Cutting planes from counting electrons and coupling spins: 7 electrons in 6 orbitals of CoH₃⁻

CoH₃⁻, trigonal planar at the metal. It lies in the xz plane. Bond lengths in Å: Co–H2, Co–H3, Co–H4 1.55. We keep 7 electrons in 6 delocalized ROHF/def2-SVP orbitals of the doublet, named by their main parts, and freeze the other 24. Filled in the mean field: 1 = dxy(Co), 2 = σ(Co–H4) + σ(Co–H2), 3 = σ(Co–H4) − σ(Co–H2). Half filled: 4 = d(Co). Empty: 5 = dxz(Co), 6 = s(Co) − s(H2) − s(H3) − s(H4).

H = Σ h_pq E_pq + ½ Σ (pq|rs)(E_pq E_rs − δ_qr E_ps), where E_pq = a_p†a_q + b_p†b_q, and a and b annihilate up and down electrons. Our bounds are for this finite model, defined by these rounded integrals, with h_pq = h_qp, (pq|rs) = (qp|rs) = (rs|pq) and all others zero. Repulsion integrals under 4 were replaced by their mean field. All energies are in millihartree.
h11 = −3537, h22 = −2241, h33 = −2088, h44 = −3463, h55 = −3328, h66 = −1523, h23 = −42, h24 = −161, h25 = −209, h34 = 1, h35 = −201, h36 = −4, h45 = −2, h46 = −257, h56 = −30
(11|11) = 958, (11|22) = 355, (11|33) = 329, (11|44) = 892, (11|55) = 847, (11|66) = 353, (22|22) = 373, (22|33) = 370, (22|44) = 350, (22|55) = 360, (22|66) = 304, (33|33) = 375, (33|44) = 326, (33|55) = 337, (33|66) = 302, (44|44) = 929, (44|55) = 822, (44|66) = 352, (55|55) = 879, (55|66) = 349, (66|66) = 302
(12|12) = 4, (14|14) = 26, (15|15) = 35, (16|16) = 4, (23|23) = 164, (24|24) = 6, (25|25) = 19, (26|26) = 42, (35|35) = 14, (36|36) = 49, (45|45) = 37, (46|46) = 23, (56|56) = 10
(11|23) = 13, (11|24) = 43, (11|25) = 68, (11|26) = 31, (11|35) = 64, (11|46) = 100, (22|23) = 8, (22|24) = 12, (22|26) = −48, (22|45) = 4, (22|46) = 15, (22|56) = 12, (33|24) = 10, (33|26) = −57, (33|36) = 4, (33|46) = 13, (33|56) = 13, (44|23) = 8, (44|24) = 43, (44|25) = 66, (44|26) = 31, (44|35) = 62, (44|46) = 105, (55|23) = 10, (55|24) = 43, (55|25) = 71, (55|26) = 23, (55|35) = 67, (55|36) = −4, (55|46) = 91, (66|24) = 9, (66|25) = 6, (66|26) = −22, (66|35) = 5, (66|46) = 15
(12|15) = 4, (13|15) = 4, (23|25) = −17, (23|35) = −13, (23|36) = −74, (23|56) = 13, (24|25) = 5, (24|35) = 4, (24|45) = 5, (24|46) = 10, (25|26) = 11, (25|35) = 10, (25|36) = 10, (25|45) = 6, (25|46) = 10, (26|35) = 11, (26|56) = −8, (34|45) = 4, (35|36) = 10, (35|46) = 9, (35|56) = −5, (36|56) = −8, (45|56) = 8

How far can a lower bound on the energy E of the lowest doublet be raised by linear inequalities that can be derived by hand, with no new matrix conditions? The variational 2-RDM (two-electron reduced density matrix) lower bound, or bootstrap, is a semidefinite program. Its unknowns are the one- and two-body moments (expectation values), and it minimizes ⟨H⟩ under conditions that the true state meets. The moments that it finds, the minimizer, need not be those of any state. They can be taken real, and averaged over spin rotations and the changes of orbitals' signs that leave H unchanged. For an open shell, averaging over rotations makes the program smaller but the bound weaker. We start with the sum rules ⟨N⟩ = 7, ⟨E_pq N⟩ = 7⟨E_pq⟩ and ⟨S²⟩ = ¾, and with ⟨O†O⟩ ≥ 0 for every O that removes two electrons (the P condition), adds two (Q) or moves one (G). At each step we try several further conditions, and keep the cheapest that gains at least three quarters as much as the best.

For orbital 1, say, n1 = E11, m1 = 2 − n1, q1 = n1 − 1, S1 is its spin, and z1, s1 and d1 project on zero, single and double occupation. A configuration lists the number of electrons in each orbital. The upper bound comes from a truncated configuration-interaction (CI) trial state, here CISD (up to two electrons moved from 222100), at −10517.021. Its main configurations, with their weights rounded down, are 222100 96.2%, 022120 3.0%, 220102 0.14%, 202102 0.07%, 212101 0.05%, 221011 0.04%. We build several such states with the help of full CI, which is affordable here, and pick one with a small error. Full CI also guides the search, by showing how much is left to gain. Numbers are computed in floating point unless they are called proved. Proved bounds are rounded outwards. Unproved energies and gains can be off by 1 in their last digit, as we round them so that they add up. Working uses the printed numbers, an expectation value given without working uses the unrounded moments, and a 0 may be a small number rounded.

Step 1. P, Q and G give −10522.684, which leaves a gap of 5.663. We show a few of the moments, rounded, in units of 10⁻⁴. We mostly pick ones that differ a lot from the trial state's, or that a test below depends on.
moment | meaning | trial state | minimizer
d6 | orbital 6 doubly occupied | 22 | 61
m1 | holes in dxy(Co) | 619 | 1036
S3·S4 | spin correlation of orbital 3 and d(Co) | −3 | −114
S4·S5 | spin correlation of d(Co) and dxz(Co) | 2 | 160
S4·S6 | spin correlation of d(Co) and orbital 6 | −1 | −71
E51² | a pair from dxy(Co) to dxz(Co) | −3451 | −4031
E63² | a pair from orbital 3 to orbital 6 | −759 | −1122
Against the trial state, the minimizer changes the terms of H that move no electrons by +7.37. Among the others, it saves most on moving a pair from dxy(Co) to dxz(Co) (−2.03), then a pair from orbital 3 to orbital 6 (−1.78), then a pair from orbital 2 to orbital 6 (−1.68).

To find the numbered tests, we scan thousands of simple inequalities at the minimizer, and pick a few that it breaks, favouring short ones with a large estimated gain.

(1) Let T = S3 + S4 + S6, the spin of orbitals 3, 4 and 6, and X = s4 − s3 − s6. If just 4 is singly occupied, X = 1 and a spin is left over, so T² ≥ ¾. Otherwise X ≤ 0. So T² ≥ ¾X.
⟨T² − ¾X⟩ = ⟨(3/2) s3 + (3/2) s6 + 2 S3·S4 + 2 S3·S6 + 2 S4·S6⟩ = (3/2)(93) + (3/2)(12) + 2(−114) + 2(5) + 2(−71) = −202.5, which is impossible. The trial state gives 49. Mixing in 202.5/251.5 ≈ 81% of the trial state would repair it, so alone it can close at most that much of the gap.

(2) The spin of d(Co) can couple to orbital 6 only while that holds one electron, and S4·S6 is −¾ in a singlet and ¼ in a triplet. So S4·S6 ≥ −¾ s6.
⟨¾ s6 + S4·S6⟩ = ¾(12) + (−71) = −62, which is impossible. The trial state gives 16. So alone it can close at most 62/78 ≈ 79% of the gap.

(3) The spin of orbital 6 can't pair fully with dxy(Co) and d(Co) at once. They have spin j ≤ 1, and its product with a spin ½ is at least −(j + 1)/2. So S6·(S1 + S4) ≥ −s6.
⟨s6 + S1·S6 + S4·S6⟩ = 12 + (−8) + (−71) = −67, which is impossible. The trial state gives 21.8. So alone it can close at most 67/88.8 ≈ 75% of the gap.

A triangle inequality says that the probabilities of an occupation pattern on three spin orbitals and of its opposite have a nonnegative sum.
A condition's cost is its number of Lagrange multipliers: one for an equation or inequality, and r(r + 1)/2 for each spin block with r rows, which makes 2034 for P, Q and G. Its gain is the rise in the bound when we add it and solve again.
condition | cost | gain
(1) alone | 1 | 0.482
(2) alone | 1 | 0.427
(3) alone | 1 | 0.417
(2) for every choice of orbitals | 30 | 0.721
(1) for every choice of orbitals | 60 | 0.672
(3) for every choice of orbitals | 60 | 0.842
all triangle inequalities | 440 | 1.184
We keep all triangle inequalities, and the gap falls to 4.479.

Step 2.
moment | meaning | trial state | minimizer
m1 | holes in dxy(Co) | 619 | 885
m2n6 | holes in orbital 2 times electrons in orbital 6 | 47 | 149
S3·S4 | spin correlation of orbital 3 and d(Co) | −3 | −64
S4·S5 | spin correlation of d(Co) and dxz(Co) | 2 | 105
E62² | a pair from orbital 2 to orbital 6 | −535 | −889

(4) W = 2 S3·S4 + S1·S3 vanishes unless orbital 3 has an unpaired electron. If only orbital 4 has one too, W ≥ −3/2, and if only 1 has, W ≥ −¾. If both have, W is ¾ in the quartet and −¾ ± ½√3 in the doublets. So, rounding down, W ≥ −(13/8) s3.
⟨(13/8) s3 + 2 S3·S4 + S1·S3⟩ = (13/8)(86) + 2(−64) + (−59) ≈ −47, which is impossible. The trial state gives 18. So alone it can close at most 47/65 ≈ 72% of the gap.

(5) X = m2 + m3 − n6, or 4 less the electrons in orbitals 2, 3 and 6, takes integer values, so X² ≥ X.
⟨X⟩ = ⟨m2 + m3 − n6⟩ = 118 + 152 − 139 = 131
⟨X²⟩ = ⟨m2 + m3 + n6 + 2 z2 + 2 z3 + 2 d6 + 2 m2m3 − 2 m2n6 − 2 m3n6⟩ = 118 + 152 + 139 + 2(30) + 2(33) + 2(50) + 2(46) − 2(149) − 2(172) = 85
⟨½X(X − 1)⟩ = ½(85) − ½(131) = −23, which is impossible. The trial state gives 5.2. So alone it can close at most 23/28.2 ≈ 82% of the gap.

(6) An odd number of electrons in orbitals 2, 3, 4 and 6 leaves a net spin. With Y = m2 + m3 − q4 − n6 and T = S2 + S3 + S4 + S6, Y + 2Tz is odd, so its square is at least 1, and averaging over rotations gives 3Y² + 4T² ≥ 3.
⟨Y²⟩ = ⟨1 + m2 + m3 + n6 + 2 z2 + 2 z3 − s4 + 2 d6 + 2 m2m3 − 2 m2q4 − 2 m2n6 − 2 m3q4 − 2 m3n6 + 2 q4n6⟩ = 10000 + 118 + 152 + 139 + 2(30) + 2(33) − 9890 + 2(50) + 2(46) − 2(37) − 2(149) − 2(30) − 2(172) + 2(29) = 119
⟨T²⟩ = ⟨¾ s2 + ¾ s3 + ¾ s4 + ¾ s6 + 2 S2·S3 + 2 S2·S4 + 2 S2·S6 + 2 S3·S4 + 2 S3·S6 + 2 S4·S6⟩ = ¾(58) + ¾(86) + ¾(9890) + ¾(38) + 2(−3) + 2(−43) + 2(−3) + 2(−64) + 2(3) + 2(−29) = 7276
⟨3Y² + 4T² − 3⟩ = 3(119) + 4(7276) − 30000 = −539, which is impossible. The trial state gives 178. So alone it can close at most 539/717 ≈ 75% of the gap.

condition | cost | gain
(4) alone | 1 | 0.098
(5) alone | 1 | 0.293
(6) alone | 1 | 0.258
(5) for every choice of orbitals | 20 | 0.293
(2) for every choice of orbitals | 30 | 0.000
(3) for every choice of orbitals | 60 | 0.141
(4) for every choice of orbitals | 120 | 0.153
The last addition has cut the gain of (2) for every choice of orbitals from 0.721 to 0.000. We keep (5) alone, and the gap falls to 4.186.

Step 3.
moment | meaning | trial state | minimizer
d5 | dxz(Co) doubly occupied | 316 | 373
n5 | electrons in dxz(Co) | 662 | 867
m3n5 | holes in orbital 3 times electrons in dxz(Co) | 26 | 185
S4·S5 | spin correlation of d(Co) and dxz(Co) | 2 | 90
E62² | a pair from orbital 2 to orbital 6 | −535 | −902

(7) The spin of d(Co) can couple to dxz(Co) only while that holds one electron. So S4·S5 ≤ ¼ s5.
⟨¼ s5 − S4·S5⟩ = ¼(120) − 90 = −60, which is impossible. The trial state gives 6.1.

(8) An odd number of electrons in orbitals 2, 3, 5 and 6 leaves a net spin. With Y = m2 + m3 − n5 − n6 + 1 and T = S2 + S3 + S5 + S6, Y + 2Tz is odd, so 3Y² + 4T² ≥ 3.
⟨Y²⟩ = ⟨1 + 3 m2 + 3 m3 − n5 − n6 + 2 z2 + 2 z3 + 2 d5 + 2 d6 + 2 m2m3 − 2 m2n5 − 2 m2n6 − 2 m3n5 − 2 m3n6 + 2 n5n6⟩ = 10000 + 3(117) + 3(132) − 867 − 132 + 2(34) + 2(36) + 2(373) + 2(51) + 2(55) − 2(164) − 2(149) − 2(185) − 2(159) + 2(132) = 9796
⟨T²⟩ = ⟨¾ s2 + ¾ s3 + ¾ s5 + ¾ s6 + 2 S2·S3 + 2 S2·S5 + 2 S2·S6 + 2 S3·S5 + 2 S3·S6 + 2 S5·S6⟩ = ¾(48) + ¾(60) + ¾(120) + ¾(31) + 2(−2) + 2(−21) + 2(1) + 2(−26) + 2(5) + 2(−19) ≈ 70
⟨3Y² + 4T² − 3⟩ = 3(9796) + 4(70) − 30000 = −332, which is impossible. The trial state gives 91. So alone it can close at most 332/423 ≈ 78% of the gap.

(9) While dxz(Co) holds one electron, the other orbitals have spin 0 or 1, to make ½ in all. Then S5·S = ½(S² + S5² − (S − S5)²) is ¾ or −¼. So S5·S ≤ ¾ s5.
⟨S5·S⟩ = ⟨¾ s5 + S1·S5 + S2·S5 + S3·S5 + S4·S5 + S5·S6⟩ = ¾(120) + 26 + (−21) + (−26) + 90 + (−19) = 140
⟨¾ s5 − S5·S⟩ = ¾(120) − 140 = −50, which is impossible. The trial state gives 12.9. So alone it can close at most 50/62.9 ≈ 79% of the gap.

condition | cost | gain
(7) alone | 1 | 0.114
(8) alone | 1 | 0.174
(9) alone | 1 | 0.085
(6) alone | 1 | 0.137
(7), (8) and (9) | 3 | 0.282
(9) for every choice of orbitals | 6 | 0.139
(7) for every choice of orbitals | 30 | 0.168
(4) for every choice of orbitals | 120 | 0.134
We keep (7), (8) and (9), and the gap falls to 3.904.

Step 4.
moment | meaning | trial state | minimizer
m1 | holes in dxy(Co) | 619 | 803
z2 | orbital 2 empty | 11 | 32
S1·S2 | spin correlation of dxy(Co) and orbital 2 | 0 | −30
S1·S4 | spin correlation of dxy(Co) and d(Co) | 0 | 75
E62² | a pair from orbital 2 to orbital 6 | −535 | −863
Against the trial state, the minimizer changes the terms of H that move no electrons by +6.09. Among the others, it saves most on moving a pair from orbital 2 to orbital 6 (−1.38), then a pair from orbital 3 to orbital 6 (−1.24), then an electron from d(Co) to orbital 6 (−1.13).

(10) The spin of orbital 2 can't pair fully with dxy(Co) and d(Co) at once. They have spin j ≤ 1. So S2·(S1 + S4) ≥ −s2.
⟨s2 + S1·S2 + S2·S4⟩ = 47 + (−30) + (−35) = −18, which is impossible. The trial state gives 15. So alone it can close at most 18/33 ≈ 55% of the gap.

(11) W = S1·S2 − 3 S1·S4 vanishes unless dxy(Co) has an unpaired electron. If only orbital 2 has one too, W ≥ −¾, and if only 4 has, W ≥ −¾. If both have, W is −½ in the quartet and ½ ± ½√13 in the doublets. So, rounding down, W ≥ −(11/8) s1.
⟨(11/8) s1 + S1·S2 − 3 S1·S4⟩ = (11/8)(101) + (−30) − 3(75) ≈ −116, which is impossible. The trial state gives 0.

(12) Let T = S2 + S3, the spin of orbitals 2 and 3, and R = S − T. They must couple to spin ½, so T·S = ½(S² + T² − R²) is 0 if T² = 0, and otherwise has these ranges: T² = ¾, −¼ to ¾; T² = 2, −½ to 1. So T² + 3 T·S ≥ 0.
⟨T²⟩ = ⟨¾ s2 + ¾ s3 + 2 S2·S3⟩ = ¾(47) + ¾(53) + 2(0) = 75
⟨T·R⟩ = ⟨S1·S2 + S2·S4 + S2·S5 + S2·S6 + S1·S3 + S3·S4 + S3·S5 + S3·S6⟩ = −30 + (−35) + (−14) + 3 + (−31) + (−40) + (−19) + 5 = −161
With T·S = T² + T·R, ⟨T² + 3 T·S⟩ = ⟨4 T² + 3 T·R⟩ = 4(75) + 3(−161) = −183, which is impossible. The trial state gives 23.2.

condition | cost | gain
(10) alone | 1 | 0.027
(11) alone | 1 | 0.069
(12) alone | 1 | 0.111
(6) alone | 1 | 0.095
(12) for every choice of orbitals | 15 | 0.115
(10) for every choice of orbitals | 60 | 0.076
(11) for every choice of orbitals | 120 | 0.071
(4) for every choice of orbitals | 120 | 0.080
We keep (12) alone, and the gap falls to 3.793.

One more scan finds no promising inequality that differs much from the earlier tests, so we stop.

Erdahl's T1 condition is ⟨O†O + OO†⟩ ≥ 0 for any sum O of products of three annihilators. The three-body terms cancel. T2 is like T1, but for products of a creator followed by two annihilators. T2′ extends T2 by letting each of its two squares add its own single annihilators, on any of the same orbitals, to O.
These four additions cost 445, and close 33% of the gap. Leaving out each addition in turn would lose 0.616, 0.255, 0.189 and 0.111. For comparison, P, Q and G would leave 2.271 with all of T1 at a cost of 2695, or 0.387 with all of T2′ at a cost of 30201. On top of all of T2′, our inequalities would add next to nothing.

For the member of the multiplet with Sz = S, which S₊ annihilates, instead of the average over rotations, P, Q and G alone would cost 5772 and leave an energy gap of 2.158.

For the conditions that we kept, the Lagrange multipliers write H as a constant plus terms with nonnegative expectation values (a sum-of-squares certificate, too long to print). Rounding them and the trial state, checking in exact arithmetic and rounding the result outwards proves −10520.815 ≤ E ≤ −10517.021.
Evaluating the certificate in the trial state shows where the remaining gap is, rounded so as to add up: 0.228 in P, 0.806 in Q, 2.167 in G, 0.354 in all triangle inequalities, 0.111 in (5), 0.102 in (7), (8) and (9) and 0.025 in (12). Full CI gives −10517.236, so 0.215 of the gap is the trial state's own error.